Bounds on the magnetization of the t–J model on the chain at n = 2/3

Spin-½ electrons move on an infinite one-dimensional lattice, and the operators c are projected so that no site is doubly occupied. The bonds are j–(j+1). Each site has two bonds.

  H = Σ_bonds [−t T_ij + J(S_i·S_j − (1/4) n_i n_j)],

with T_ij = Σ_σ (c†_iσ c_jσ + h.c.), n_i = n_i↑ + n_i↓ and S_i the spin at i. Here t = 1 and J = 1. There are n = 2/3 electrons per site. Let m be twice the total Sᶻ per site, and e(m) the lowest energy per site at that m. How large can m be in a ground state, with and without a field term −b m?

Bounds are rounded outwards (lower ones down, upper ones up), the lines' intercepts down and trial values Φ up. Percentages come from the printed numbers, and the percentage of saturation is rounded up.

Lower bounds come from Anderson's argument. In a symmetry-averaged state equivalent terms have equal means, so one cell of H − μ Σ n_i − 2bSᶻ has the same mean as any cluster operator h with the same total coefficient for each type of term. That mean is at least the lowest level of h over all particle numbers. The coefficients are optimized on the sites 0 1 2 3 4, and then on 0 1 2 3 4 5 6 7 8, there with T_ij and S_i·S_j allowed on further pairs, in 5 s a point. Upper bounds are from matrix-product states of bond dimension up to 56. The gap between the two is given relative to the energy 0.7110 that the lowest trial state gains over uncorrelated sites, filled at random. These have energy −0.1111.

At m = 1/6, with sites numbered from 1 as listed, the coefficients on five sites, at μ = 0.07 and b = 0.28, round to
  h = −0.35(T_12 + T_45)/2 − 0.65(T_23 + T_34)/2 + 0.29(S_1·S_2 + S_4·S_5)/2 + 0.71(S_2·S_3 + S_3·S_4)/2 − 0.13(n_1 n_2 + n_4 n_5)/2 − 0.12(n_2 n_3 + n_3 n_4)/2 − 0.04(n_1 + n_5)/2 − 0.02(n_2 + n_4)/2 − 0.01 n_3 − 0.08(Sᶻ_1 + Sᶻ_5)/2 − 0.26(Sᶻ_2 + Sᶻ_4)/2 − 0.22 Sᶻ_3.
With 0, 1, 2, … electrons the lowest levels are about 0.00, −0.59, −0.81, −0.936, −0.938, −0.82. The proved minimum gives e ≥ −0.9384 + 0.07 × 2/3 + 0.28 × 1/6 ≥ −0.8451. A separate certificate, not shown, has less rounded coefficients, and its own minimum over all particle numbers gives −0.8436.

At m = 1/2, the coefficients on five sites, at μ = 0.18 and b = 0.55, round to
  h = −0.3(T_12 + T_45)/2 − 0.7(T_23 + T_34)/2 + 0.24(S_1·S_2 + S_4·S_5)/2 + 0.76(S_2·S_3 + S_3·S_4)/2 − 0.05(n_1 n_2 + n_4 n_5)/2 − 0.2(n_2 n_3 + n_3 n_4)/2 − 0.03(n_1 + n_5)/2 − 0.1(n_2 + n_4)/2 − 0.05 n_3 − 0.11(Sᶻ_1 + Sᶻ_5)/2 − 0.57(Sᶻ_2 + Sᶻ_4)/2 − 0.42 Sᶻ_3.
The levels are about 0.00, −0.74, −1.02, −1.086, −1.086, −0.98. The proved minimum gives e ≥ −1.0865 + 0.18 × 2/3 + 0.55 × 0.5 = −0.6915. A separate certificate with less rounded coefficients gives −0.6912.

The table's other lower bounds, including all those on 9 sites, come from separate certificates that are not shown. Unless stated otherwise, what follows uses the better lower bound in each row. Full polarization is m = 2/3. Each certificate holds at every m, as a line of slope b below e(m).
m | lower bound, 5 sites | lower bound, 9 sites | upper bound | gap | the better bound's line
0 | −0.8618 | −0.8395 | −0.8221 | 2.4% | −0.8395
1/6 | −0.8436 | −0.8154 | −0.8005 | 2.1% | −0.8541 + 0.232m
2/9 | −0.8259 | −0.8009 | −0.7847 | 2.3% | −0.8803 + 0.357m
1/3 | −0.7771 | −0.7553 | −0.7423 | 1.8% | −0.9053 + 0.45m
4/9 | −0.7209 | −0.7017 | −0.6877 | 2.0% | −0.9493 + 0.557m
1/2 | −0.6912 | −0.6683 | −0.6566 | 1.6% | −0.9743 + 0.612m
2/3 | −0.5774 | −0.5627 | −0.5513 | 1.6% | –
At full polarization any large enough b will do, so no line is listed.

Without a field, no line may lie above a trial energy at the ground state's m. Here the state with m = 0 reaches −0.8221, so m ≤ (−0.8221 + 0.8541)/0.232 ≤ 0.14. That is 21% of saturation at most. By convexity and spin reversal e(0) is the minimum, so full polarization costs at least −0.5627 + 0.8221 = 0.2594 and at most −0.5513 + 0.8395 = 0.2882 per site. To beat the state with m = 1/2, saturation needs b ≥ (−0.5627 + 0.6566)/(1/6) ≥ 0.563.

In a field, m minimizes e − bm. A line a + sm and a trial value Φ of e − bm then require a + (s − b)m ≤ Φ.
  At b = 0.1 the state with m = 0 reaches −0.8221, so m ≤ (−0.8221 + 0.8803)/(0.357 − 0.1) ≤ 0.23.
  At b = 0.2 the state with m = 1/6 reaches −0.8338, so m ≤ (−0.8338 + 0.9053)/(0.45 − 0.2) ≤ 0.29.
  At b = 0.4 the state with m = 1/3 reaches −0.8756, so m ≥ (−0.8756 + 0.8541)/(0.232 − 0.4) ≥ 0.12 and m ≤ (−0.8756 + 0.9743)/(0.612 − 0.4) ≤ 0.47.
  At b = 0.5 the state with m = 4/9 reaches −0.9099, so m ≥ (−0.9099 + 0.8541)/(0.232 − 0.5) ≥ 0.20 and m ≤ (−0.9099 + 0.9743)/(0.612 − 0.5) ≤ 0.58.

Convexity also brackets the field that holds a given m between chords:
  m = 1/6: b ≥ (−0.8154 + 0.8221)/(1/6) ≥ 0.04 and b ≤ (−0.7423 + 0.8154)/(1/6) ≤ 0.44
  m = 2/9: b ≥ (−0.8009 + 0.8221)/(2/9) ≥ 0.09 and b ≤ (−0.6877 + 0.8009)/(2/9) ≤ 0.51
  m = 1/3: b ≥ (−0.7553 + 0.8005)/(1/6) ≥ 0.27 and b ≤ (−0.6566 + 0.7553)/(1/6) ≤ 0.60
  m = 4/9: b ≥ (−0.7017 + 0.7847)/(2/9) ≥ 0.37 and b ≤ (−0.5513 + 0.7017)/(2/9) ≤ 0.68
  m = 1/2: b ≥ (−0.6683 + 0.7423)/(1/6) ≥ 0.44 and b ≤ (−0.5513 + 0.6683)/(1/6) ≤ 0.71